Three lower bounds compared for a quadratic-plus-quartic potential in three dimensions

(a) A particle in three dimensions has H = −∇² + V with V = r⁴/10 + 4r² (ħ²/2m = 1). E₀ is its lowest energy with angular momentum ℓ = 1. Bound E₀ by a solvable potential, by a factorization and by Temple's inequality.
(b) As in (a), with V = 2r⁴ + 4r².

Bounds are rounded outwards (lower ones down, upper ones up), and energy variances are rounded up. Gaps, percentages and ratios of misses come from the rounded numbers as printed.

(a) Writing ψ = rYf(r), with Y a spherical harmonic, makes f a radial function in 5 dimensions, with ∇²f = f″ + 4f′/r and weight r⁴.

The harmonic potential V₀ = 961r²/225 has levels eₙ = (31/15)(4n + 5). Since
  V − V₀ + 23/125 = r⁴/10 − 61r²/225 + 23/125 = (1/10)(r² − 61/45)² + 1/4050 ≥ 0
min–max gives E₀ ≥ 31/3 − 23/125 = 3806/375.

For real W(r), integrating ‖f′ + Wf‖² by parts gives H = A†A + U, with A = d/dr + W and U = V + div W − W², where div W = W′ + 4W/r (it is enough to treat f that vanish near r = 0). As A†A ≥ 0, E₀ ≥ inf U, and a number lies under U if the difference can be written with no negative term. With W = br² + ar, U = (1/10 − b²)r⁴ − 2abr³ + (4 − a²)r² + 6br + 5a, and inf U is largest near a = 2.04 and b = 0.0290. For W = 7r²/250 + 51r/25,
  div W = 21r/125 + 51/5 and W² = 49r⁴/62500 + 357r³/3125 + 2601r²/625
  U = 6201r⁴/62500 − 357r³/3125 − 101r²/625 + 21r/125 + 51/5
  U − 407/40 = (r − 5/4)²(6201r²/62500 + 416r/3125 + 2/125) + 17r³/25000 + 7r²/40000 ≥ 0
so E₀ ≥ 407/40 = 10.175.

Let E₁ be the next level in this sector. The harmonic potential V₀ = 4r² has levels eₙ = 2(4n + 5). Since
  V − V₀ = r⁴/10 ≥ 0
min–max gives E₁ ≥ 18. If E₁ ≥ ρ, then (H − E₀)(H − ρ) ≥ 0, so a state of mean energy η < ρ and variance σ² gives Temple's bounds η − σ²/(ρ − η) ≤ E₀ ≤ η.

For f = φ = e^(−21r²/20), (H − 21/2)f = (r⁴/10 − 41r²/100)φ. Averaging over the normalized φ², ⟨rⁿ⁺²⟩/⟨rⁿ⟩ = 5(n + 5)/21, so ⟨r²⟩ = 25/21, ⟨r⁴⟩ = 125/63, ⟨r⁶⟩ = 625/147 and ⟨r⁸⟩ = 34375/3087. Then
  (f, (H − 21/2)f) = ⟨r⁴/10 − 41r²/100⟩ = 25/126 − 41/84 = −73/252
  ‖(H − 21/2)f‖² = ⟨r⁸/100 − 41r⁶/500 + 1681r⁴/10000⟩ = 1375/12348 − 205/588 + 1681/5040 = 2641/27440
so η = 21/2 − 73/252 = 2573/252 and σ² = 2641/27440 − (73/252)² < 0.0124. Thus E₀ ≥ 2573/252 − 0.0124/(18 − 2573/252) > 10.20872.

So 10.20872 ≤ E₀ ≤ 10.21032, a gap of 0.016% of the height above the bottom of the well. Numerically (uncertified) E₀ ≈ 10.209392. On the same scale the lower bounds 10.14933, 10.17500 and 10.20872 miss it by 0.59%, 0.34% and 0.0066%, and the upper by 0.0091%. Here Temple's inequality comes 0.034392/0.000672 ≈ 51 times closer than the factorization.

(b) The harmonic potential V₀ = 64r²/9 has levels eₙ = (8/3)(4n + 5). Since
  V − V₀ + 98/81 = 2r⁴ − 28r²/9 + 98/81 = 2(r² − 7/9)² ≥ 0
min–max gives E₀ ≥ 40/3 − 98/81 = 982/81.

With W = br² + ar, U = (2 − b²)r⁴ − 2abr³ + (4 − a²)r² + 6br + 5a, and inf U is largest near a = 2.50 and b = 0.357. For W = r²/3 + 5r/2,
  div W = 2r + 25/2 and W² = r⁴/9 + 5r³/3 + 25r²/4
  U = 17r⁴/9 − 5r³/3 − 9r²/4 + 2r + 25/2
  U − 112/9 = 17r⁴/9 − 5r³/3 − 9r²/4 + 2r + 1/18 = (r − 1)²(17r²/9 + 19r/9 + 1/18) + r²/36 ≥ 0
so E₀ ≥ 112/9 > 12.444.

The harmonic potential V₀ = 9r² has levels eₙ = 3(4n + 5). Since
  V − V₀ + 25/8 = 2r⁴ − 5r² + 25/8 = 2(r² − 5/4)² ≥ 0
min–max gives E₁ ≥ 27 − 25/8 = 191/8.

For f = φ = e^(−3r²/2), (H − 15)f = (2r⁴ − 5r²)φ. Averaging over the normalized φ², ⟨rⁿ⁺²⟩/⟨rⁿ⟩ = (n + 5)/6, so ⟨r²⟩ = 5/6, ⟨r⁴⟩ = 35/36, ⟨r⁶⟩ = 35/24 and ⟨r⁸⟩ = 385/144. Then
  (f, (H − 15)f) = ⟨2r⁴ − 5r²⟩ = 35/18 − 25/6 = −20/9
  ‖(H − 15)f‖² = ⟨4r⁸ − 20r⁶ + 25r⁴⟩ = 385/36 − 175/6 + 875/36 = 35/6
so η = 15 − 20/9 = 115/9 and σ² = 35/6 − (20/9)² = 145/162. Thus E₀ ≥ 115/9 − (145/162)/(191/8 − 115/9) = 10145/799 > 12.697.

So 12.697 ≤ E₀ ≤ 12.778, a gap of 0.64% of the height above the bottom of the well. Numerically (uncertified) E₀ ≈ 12.7433. On the same scale the lower bounds 12.123, 12.444 and 12.697 miss it by 4.9%, 2.3% and 0.36%, and the upper by 0.27%. Here Temple's inequality comes 0.2993/0.0463 ≈ 6.5 times closer than the factorization.